Temple's inequality by Wick ordering in two dimensions

(a) A particle in two dimensions has H = −∇² + V with V = x⁴/5 − x³y/4 + y⁴/5 + 4x² + 4y² (ħ²/2m = 1). E₀ is its lowest energy. Enclose E₀ from the mean and variance of H in a Gaussian.
(b) As in (a), with V = x⁴/5 − x³y/4 + y⁴/4 + 4x² + 4y².
(c) As in (a), with V = x⁴/5 − x³y/4 + 2y⁴ + 4x² + 4y².

Bounds are rounded outwards (lower ones down, upper ones up), and energy variances are rounded up. Gaps and percentages come from the rounded numbers as printed.

(a) The ground state is unchanged by every reversal of coordinates that keeps V; let E₁ be the next such level. With V₀ = 4x² + 4y²,
  V − V₀ = (1/5)(x² − 5xy/8 − 5y²/6)² + (11/180)(y² − 75xy/44)² + 41x²y²/528
V₀'s first such excited state is the one that grows as x² times its Gaussian, at 2 + 2 + 4 + 4 = 12, so E₁ ≥ 12 = ρ. If E₁ ≥ ρ, then (H − E₀)(H − ρ) ≥ 0, so a state of mean energy η < ρ and variance σ² gives Temple's bounds η − σ²/(ρ − η) ≤ E₀ ≤ η.

If a Gaussian φ² gives x the variance α, the Wick powers :x²: = x² − α, :x³: = x³ − 3αx and :x⁴: = x⁴ − 6αx² + 3α² are orthogonal, with ⟨(:xⁿ:)²⟩ = n!αⁿ. Mixed powers are their products. In them, the constant term of Hφ/φ is η and the rest gives σ².

Take φ = e^(−x² − y²), with variances (1/4, 1/4). Then
  Hφ/φ = x⁴/5 − x³y/4 + y⁴/5 + 4
    = (1/5):x⁴: − (1/4):x³y: + (1/5):y⁴: + (3/10):x²: − (3/16):xy: + (3/10):y²: + 163/40
  σ² = (1/5)²(3/32) + (1/4)²(3/128) + (1/5)²(3/32) + (3/10)²(1/8) + (3/16)²(1/16) + (3/10)²(1/8) ≤ 0.0337
with 33% of that from :x²:. So η = 163/40 and E₀ ≥ 163/40 − 0.0337/(12 − 163/40) > 4.0707.

So 4.0707 ≤ E₀ ≤ 4.0750, a gap of 0.11% of the zero-point energy. Numerically (uncertified) E₀ ≈ 4.07171. On the same scale the lower bound misses it by 0.025%, and the upper by 0.081%.

(b) With V₀ = 4x² + 4y²,
  V − V₀ = (1/5)(x² − 5xy/8 − 5y²/6)² + (1/9)(y² − 15xy/16)² + 121x²y²/768
V₀'s first such excited state is the one that grows as x² times its Gaussian, at 2 + 2 + 4 + 4 = 12, so E₁ ≥ 12 = ρ.

Take φ = e^(−x² − y²), with variances (1/4, 1/4). Then
  Hφ/φ = x⁴/5 − x³y/4 + y⁴/4 + 4
    = (1/5):x⁴: − (1/4):x³y: + (1/4):y⁴: + (3/10):x²: − (3/16):xy: + (3/8):y²: + 1307/320
  σ² = (1/5)²(3/32) + (1/4)²(3/128) + (1/4)²(3/32) + (3/10)²(1/8) + (3/16)²(1/16) + (3/8)²(1/8) ≤ 0.0421
with 42% of that from :y²:. So η = 1307/320 and E₀ ≥ 1307/320 − 0.0421/(12 − 1307/320) > 4.07905.

Take φ = e^(−21x²/20 − 21y²/20), with variances (5/21, 5/21). Then
  Hφ/φ = x⁴/5 − x³y/4 + y⁴/4 − 41x²/100 − 41y²/100 + 21/5
    = (1/5):x⁴: − (1/4):x³y: + (1/4):y⁴: − (87/700):x²: − (5/28):xy: − (37/700):y²: + 11999/2940
  σ² = (1/5)²(5000/64827) + (1/4)²(1250/64827) + (1/4)²(5000/64827) + (87/700)²(50/441) + (5/28)²(25/441) + (37/700)²(50/441) ≤ 0.013
with 37% of that from :y⁴:. So η = 11999/2940 and E₀ ≥ 11999/2940 − 0.013/(12 − 11999/2940) > 4.07965.

So 4.07965 ≤ E₀ ≤ 4.08130, a gap of 0.040% of the zero-point energy. Numerically (uncertified) E₀ ≈ 4.080290. On the same scale the lower bounds 4.07905 and 4.07965 miss it by 0.030% and 0.016%, and the upper bounds 4.08438 and 4.08130 by 0.10% and 0.025%.

(c) With V₀ = 4x² + 4y²,
  V − V₀ = (1/5)(x² − 5xy/8 − 5y²/2)² + (3/4)(y² − 5xy/12)² + 19x²y²/24
V₀'s first such excited state is the one that grows as x² times its Gaussian, at 2 + 2 + 4 + 4 = 12, so E₁ ≥ 12 = ρ.

Take φ = e^(−x² − 3y²/2), with variances (1/4, 1/6). Then
  Hφ/φ = x⁴/5 − x³y/4 + 2y⁴ − 5y² + 5
    = (1/5):x⁴: − (1/4):x³y: + 2:y⁴: + (3/10):x²: − (3/16):xy: − 3:y²: + 1049/240
  σ² = (1/5)²(3/32) + (1/4)²(1/64) + 2²(1/54) + (3/10)²(1/8) + (3/16)²(1/24) + 3²(1/18) ≤ 0.592
with 84% of that from :y²:. So η = 1049/240 and E₀ ≥ 1049/240 − 0.592/(12 − 1049/240) > 4.2932.

Take φ = e^(−x² − 5y²/4), with variances (1/4, 1/5). Then
  Hφ/φ = x⁴/5 − x³y/4 + 2y⁴ − 9y²/4 + 9/2
    = (1/5):x⁴: − (1/4):x³y: + 2:y⁴: + (3/10):x²: − (3/16):xy: + (3/20):y²: + 1731/400
  σ² = (1/5)²(3/32) + (1/4)²(3/160) + 2²(24/625) + (3/10)²(1/8) + (3/16)²(1/20) + (3/20)²(2/25) ≤ 0.174
with 88% of that from :y⁴:. So η = 1731/400 and E₀ ≥ 1731/400 − 0.174/(12 − 1731/400) > 4.3048.

So 4.3048 ≤ E₀ ≤ 4.3275, a gap of 0.53% of the zero-point energy. Numerically (uncertified) E₀ ≈ 4.31958. On the same scale the lower bounds 4.2932 and 4.3048 miss it by 0.61% and 0.34%, and the upper bounds 4.3709 and 4.3275 by 1.2% and 0.18%.